Building Bazley's bound for ¹A₁g, ³E₁u and ¹E₁u in H₇⁵⁺ (centred hexagon, R = 2 bohr)

Two electrons move in the continuum around fixed nuclei: H(2), H(3), H(4), H(5), H(6) and H(7) go round a regular hexagon, at a distance R from H(1) at its centre, where R = 2. In atomic units Ĥ = h₁ + h₂ + 1/r₁₂, with h = −∇²/2 − 1/r_H(1) − 1/r_H(2) − 1/r_H(3) − 1/r_H(4) − 1/r_H(5) − 1/r_H(6) − 1/r_H(7). Energies omit the nuclear repulsion, 12·1/2 + 6·1/3.464 + 3·1/4 ≈ 8.482. The point group is D6h, with H(1) at (0, 0, 0) and H(2) at (2.00, 0, 0) and the others placed by symmetry. In each of the sectors ¹A₁g (totally symmetric), ³E₁u (transforming like x) and ¹E₁u, the levels are E₀ ≤ E₁ ≤ …, with each multiplet counted once. Which configurations carry the lower bound on E₀?

Bounds are rounded outwards (lower ones down, upper ones up). Gaps and percentages come from the printed numbers.

The states of h below −1.22 are counted by the eigenvalues above 1 of its Birman–Schwinger kernel. Expanding that in 1428 Sturmians, with a bound on the rest, shows that eigenvalue number 24 is at most 0.977, so there are only 23: 4×a₁g + 3×e₁u + 2×e₂g + 3×a₂u + b₁u + e₁g + b₂u + e₂u. Gaussian orbitals |i⟩ approximate those, and e₁g + a₁g + b₁u + e₁u + b₂u more, marked °, allow for correlation. Bounds on their residuals prove h ≥ Σ eᵢ|i⟩⟨i| − 1.22(1 − P), where P projects on all 30. These are the main ones used below, with their radius about the centre of charge, their mean inverse distance from each kind of centre (which shows where they sit) and their e:

orbital | √⟨r²⟩ | ⟨1/r_H(1)⟩ | ⟨1/r_H(2)⟩ | e
1a₁g | 1.43 | 1.09 | 0.52 | −3.502
1e₁u | 2.01 | 0.59 | 0.54 | −2.905
2a₁g | 2.17 | 0.89 | 0.50 | −2.423
1e₂g | 2.31 | 0.49 | 0.53 | −2.368
1a₂u | 2.0 | 0.61 | 0.42 | −2.291
1b₁u | 2.5 | 0.44 | 0.54 | −1.926
1e₁g | 2.6 | 0.44 | 0.39 | −1.808
3a₁g | 2.8 | 0.45 | 0.35 | −1.729
2e₁u | 3.2 | 0.47 | 0.37 | −1.646
4e₁u° | 3.0 | 0.62 | 0.44 | −0.966

Without repulsion a configuration has its bare energy, the sum of its e. A state with an electron outside P is only known to lie above −3.502 − 1.22 = −4.722, a ceiling on every bound from these orbitals. Bazley's projection restores part of the repulsion: by Cauchy–Schwarz, 1/r₁₂ is at least the operator that is (Q r₁₂ Q)⁻¹ on a set Q of configurations and 0 elsewhere, so that replacement lowers every level. A bound is set either by an eigenvalue of the matrix inside Q or by something left outside. Q starts from the lowest configuration. Each later step adds the lowest one outside if that holds the bound down, and otherwise the one that gains most at that step. The first few give a certificate: with their bare energies D on a diagonal and a rounded matrix M ≥ Q r₁₂ Q, completing squares in D + M⁻¹ − x leaves as many negative ones as there are eigenvalues below x. That is done with the exact M⁻¹ and shown rounded, without terms under 0.0005, and rounding M and x can leave it a little below the table's row for the same configurations. The conclusions use each table's last row, and not these short certificates.

¹A₁g has 5·6/2 (a₁g⊗a₁g) + 4·5/2 (e₁u⊗e₁u) + 2·3/2 (e₂g⊗e₂g) + 3·4/2 (a₂u⊗a₂u) + 2·3/2 (b₁u⊗b₁u) + 2·3/2 (e₁g⊗e₁g) + 2·3/2 (b₂u⊗b₂u) + 1·2/2 (e₂u⊗e₂u) = 44 configurations. From above, 64 correlated Gaussians give −6.3773, which leaves 0.6267 to recover from bare (1a₁g)².

added to Q | its bare energy | bound set by | E₀ ≥ | recovered
(1a₁g)² | −3.502 − 3.502 = −7.004 | Q's matrix | −6.460 | 86.8%
1a₁g 2a₁g | −3.502 − 2.423 = −5.925 | Q's matrix | −6.437 | 90.5%
(1e₁u)² | −2.905 − 2.905 = −5.810 | Q's matrix | −6.424 | 92.5%
1e₁u 2e₁u | −2.905 − 1.646 = −4.551 | Q's matrix | −6.420 | 93.2%
(1a₂u)² | −2.291 − 2.291 = −4.582 | Q's matrix | −6.417 | 93.7%
(2a₁g)² | −2.423 − 2.423 = −4.846 | Q's matrix | −6.414 | 94.1%
1a₁g 3a₁g | −3.502 − 1.729 = −5.231 | Q's matrix | −6.412 | 94.5%
all 44 |  | Q's matrix | −6.399 | 96.5%

For the first three, with x = −6.424:

rows of M | rows of M⁻¹, to four decimals | diagonal of D + M⁻¹ − x
1.838  −0.566  0.489 | 0.6062  0.1278  −0.0855 | 0.0262
−0.566  2.265  −0.628 | 0.1278  0.5011  0.0998 | 1.0001
0.489  −0.628  2.528 | −0.0855  0.0998  0.4369 | 1.0509

The quadratic form is about 1.051(v₃ − 0.081v₁ + 0.095v₂)² + 0.991(v₂ + 0.137v₁)² + 0.0006v₁². Outside Q nothing is below 1a₁g 3a₁g at −5.231, so E₀ ≥ −6.424.

³E₁u has 5·4 (a₁g⊗e₁u) + 4·2 (e₁u⊗e₂g) + 2·2 (e₂g⊗b₁u) + 2·2 (e₂g⊗b₂u) + 3·2 (a₂u⊗e₁g) + 2·1 (e₁g⊗e₂u) = 44 configurations. From above, 64 correlated Gaussians give −5.9902, which leaves 0.4168 to recover from bare 1a₁g 1e₁u.

added to Q | its bare energy | bound set by | E₀ ≥ | recovered
1a₁g 1e₁u | −3.502 − 2.905 = −6.407 | Q's matrix | −6.027 | 91.2%
1e₁u 2a₁g | −2.905 − 2.423 = −5.328 | Q's matrix | −6.015 | 94.0%
1e₁u 1e₂g | −2.905 − 2.368 = −5.273 | Q's matrix | −6.010 | 95.2%
1a₁g 2e₁u | −3.502 − 1.646 = −5.148 | Q's matrix | −6.006 | 96.2%
2a₁g 2e₁u | −2.423 − 1.646 = −4.069 | Q's matrix | −6.004 | 96.7%
1a₁g 4e₁u° | −3.502 − 0.966 = −4.468 | Q's matrix | −6.003 | 96.9%
2a₁g 4e₁u° | −2.423 − 0.966 = −3.389 | Q's matrix | −6.002 | 97.2%
all 44 |  | Q's matrix | −5.998 | 98.1%

For the first three, with x = −6.012:

rows of M | rows of M⁻¹, to four decimals | diagonal of D + M⁻¹ − x
2.64  −0.61  −0.41 | 0.4038  0.0755  0.0484 | 0.0088
−0.61  3.03  0.36 | 0.0755  0.3492  −0.0331 | 1.0332
−0.41  0.36  2.86 | 0.0484  −0.0331  0.3608 | 1.0998

The quadratic form is about 1.100(v₃ + 0.044v₁ − 0.030v₂)² + 1.032(v₂ + 0.075v₁)² + 0.0009v₁². Outside Q nothing is below 1a₁g 2e₁u at −5.148, so E₀ ≥ −6.012, against the table's −6.010.

¹E₁u has 5·4 (a₁g⊗e₁u) + 4·2 (e₁u⊗e₂g) + 2·2 (e₂g⊗b₁u) + 2·2 (e₂g⊗b₂u) + 3·2 (a₂u⊗e₁g) + 2·1 (e₁g⊗e₂u) = 44 configurations. From above, 64 correlated Gaussians give −5.8158, which leaves 0.5912 to recover from bare 1a₁g 1e₁u.

added to Q | its bare energy | bound set by | E₀ ≥ | recovered
1a₁g 1e₁u | −3.502 − 2.905 = −6.407 | Q's matrix | −5.891 | 87.3%
1e₁u 1e₂g | −2.905 − 2.368 = −5.273 | Q's matrix | −5.875 | 90.0%
1a₁g 2e₁u | −3.502 − 1.646 = −5.148 | Q's matrix | −5.859 | 92.7%
1a₁g 4e₁u° | −3.502 − 0.966 = −4.468 | Q's matrix | −5.854 | 93.5%
1a₂u 1e₁g | −2.291 − 1.808 = −4.099 | Q's matrix | −5.851 | 94.0%
1e₁u 3a₁g | −2.905 − 1.729 = −4.634 | Q's matrix | −5.850 | 94.2%
1e₂g 1b₁u | −2.368 − 1.926 = −4.294 | Q's matrix | −5.848 | 94.6%
all 44 |  | Q's matrix | −5.840 | 95.9%

For the first three, with x = −5.86:

rows of M | rows of M⁻¹, to four decimals | diagonal of D + M⁻¹ − x
1.939  −0.523  −0.510 | 0.5652  0.1003  0.0850 | 0.0182
−0.523  2.790  0.185 | 0.1003  0.3776  −0.0059 | 0.9646
−0.510  0.185  3.171 | 0.0850  −0.0059  0.3294 | 1.0414

The quadratic form is about 1.041(v₃ + 0.082v₁ − 0.006v₂)² + 0.965(v₂ + 0.104v₁)² + 0.0007v₁². Outside Q nothing is below 1e₁u 2a₁g at −5.328, so E₀ ≥ −5.86, against the table's −5.859.

Taking out of the full Q every configuration with an orbital of one symmetry lowers the bounds by:

orbitals | ¹A₁g | ³E₁u | ¹E₁u
a₁g | 0.605 (to bare (1a₁g)²) | 0.409 (to bare 1a₁g 1e₁u) | 0.567 (to bare 1a₁g 1e₁u)
e₁u | 0.024 | 0.409 (to bare 1a₁g 1e₁u) | 0.567 (to bare 1a₁g 1e₁u)
e₂g | 0.001 | 0.006 | 0.022
a₂u | 0.004 | 0.001 | 0.005
e₁g | 0.001 | 0.001 | 0.005
b₁u | under 0.001 | under 0.001 | 0.002
b₂u | under 0.001 | under 0.001 | 0.001
e₂u | under 0.001 | under 0.001 | 0.001

The full bounds took 41 s. In the vector that attains each (uncertified), the slack comes from the projected repulsion and from replacing h by e. Those two parts reach from the unrounded bound up to that vector's own true energy, and so need not add up to the gap to the Gaussians' upper bound. That gap is also given relative to the ionization energy (the ion's ground energy, from a separate trial function, less this level's upper bound: −3.500 + 6.377 = 2.877 for ¹A₁g, −3.500 + 5.990 = 2.490 for ³E₁u, −3.500 + 5.815 = 2.315 for ¹E₁u).

sector | leading weights | true − projected repulsion | ⟨h₁ + h₂⟩ − bare | gap
¹A₁g | (1a₁g)² 0.955, 1a₁g 2a₁g 0.026, (1e₁u)² 0.014 | 0.5769 − 0.5522 = 0.0247 | 0.0028 | 0.0217 (0.75%)
³E₁u | 1a₁g 1e₁u 0.987, 1e₁u 2a₁g 0.0072, 1e₁u 1e₂g 0.0027 | 0.4000 − 0.3948 = 0.0052 | 0.0027 | 0.0078 (0.31%)
¹E₁u | 1a₁g 1e₁u 0.971, 1e₁u 1e₂g 0.015, 1a₁g 2e₁u 0.010 | 0.5612 − 0.5314 = 0.0298 | 0.0031 | 0.0242 (1.0%)